A stack of three layers of electrons and holes

Fermions with the Coulomb interaction fill parallel planes, each with density 1/(πr_s²) and a neutralizing background in that plane, with no tunnelling. In Hartree units, we bound the ground-state energy per particle, ε, for d = 15, 40 and 100.

Layer | Height z | Charge | r_s | Flavours | Principal masses
1 | 0 | −1 | 50 | 2 | 1, 2
2 | d | 1 | 30 | 1 | 1, 5
3 | 2d | 1 | 30 | 2 | 1, 9

Bounds on ε are rounded outwards (lower ones down, upper ones up). Gaps and the trial's gain come from the printed numbers.

A layer with ν flavours has kinetic energy at least t = 1/(ν m r_s²), and its Fermi sea has the exchange energy −8/(3π√ν r_s), with m the masses' geometric mean and exchange reduced by the ellipse. From above, each layer is independently a sea, a polarized sea or a crystal (a polarized determinant of Gaussians on a triangular lattice). Let x be its share of the particles.

Layer | Share x | t | Exchange | Best state | Kinetic | Potential
1 | 9/59 | 0.000141 | −0.0119 | crystal | 0.00114 | −0.02101
2 | 25/59 | 0.000497 | −0.0272 | crystal | 0.00219 | −0.03470
3 | 25/59 | 0.000185 | −0.0186 | crystal | 0.00202 | −0.03470
So Σxt = 0.00031 and ε ≤ −0.0306.

From below (Onsager, Lieb–Narnhofer), smear each charge of layer i, and its background, over a ball of radius Rᵢ, and let zᵢⱼ be the layers' distances. By Newton's theorem that can only lower repulsion, and leaves attraction alone if Rᵢ + Rⱼ ≤ zᵢⱼ. The smeared energy is positive, once the self-energies 3x/(5R) are added. A sheet's potential is −2πn|z|, so unsmearing the backgrounds costs xᵢ⟨|zᵢⱼ + h − h′| − zᵢⱼ⟩/r_s,j² for each ordered pair of layers, h and h′ being heights in their balls. Within a layer that's 18xR/(35r_s²). For hollow shells 3/5 and 18/35 become 1/2 and 2/3.

d = 15 | 1 | 2 | 3
R | 5.8 | 9.2 | 24.2
R/r_s | 0.12 | 0.31 | 0.81
self-energy | 0.01578 | 0.02763 | 0.01051
own background | 0.00018 | 0.00223 | 0.00586
Opposite charges about touch for 1–2 (5.8 + 9.2 ≤ 15) and 1–3 (5.8 + 24.2 ≤ 30). The overlap 2–3 (9.2 + 24.2 > 15) costs 0.00087. So ε ≥ 0.00031 − 0.05392 − 0.00827 − 0.00087, which certifies −0.0628.

d = 40 | 1 | 2 | 3
R | 17.7 | 22.3 | 31.8
R/r_s | 0.35 | 0.74 | 1.1
self-energy | 0.00517 | 0.01140 | 0.00799
own background | 0.00056 | 0.00540 | 0.00770
Opposite charges about touch for 1–2 (17.7 + 22.3 ≤ 40). The overlap 2–3 (22.3 + 31.8 > 40) costs 0.00003. So ε ≥ 0.00031 − 0.02456 − 0.01366 − 0.00003, which certifies −0.0380.

d = 100 | 1 | 2 | 3
R | 54 | 32 | 32
R/r_s | 1.1 | 1.1 | 1.1
self-energy | 0.00169 | 0.00794 | 0.00794
own background | 0.00169 | 0.00775 | 0.00775
No two layers' balls overlap. So ε ≥ 0.00031 − 0.01757 − 0.01719, which certifies −0.0345.

ε ≥ | d = 15 | d = 40 | d = 100
equal shells | −0.0714 (R = 7.5) | −0.0381 (R = 20) | −0.0363 (R = 27)
unequal shells | −0.0571 | −0.0376 | −0.0359
unequal balls | −0.0628 | −0.0380 | −0.0345
best gap/0.0309, the trial's gain over Σxt | 86% | 23% | 13%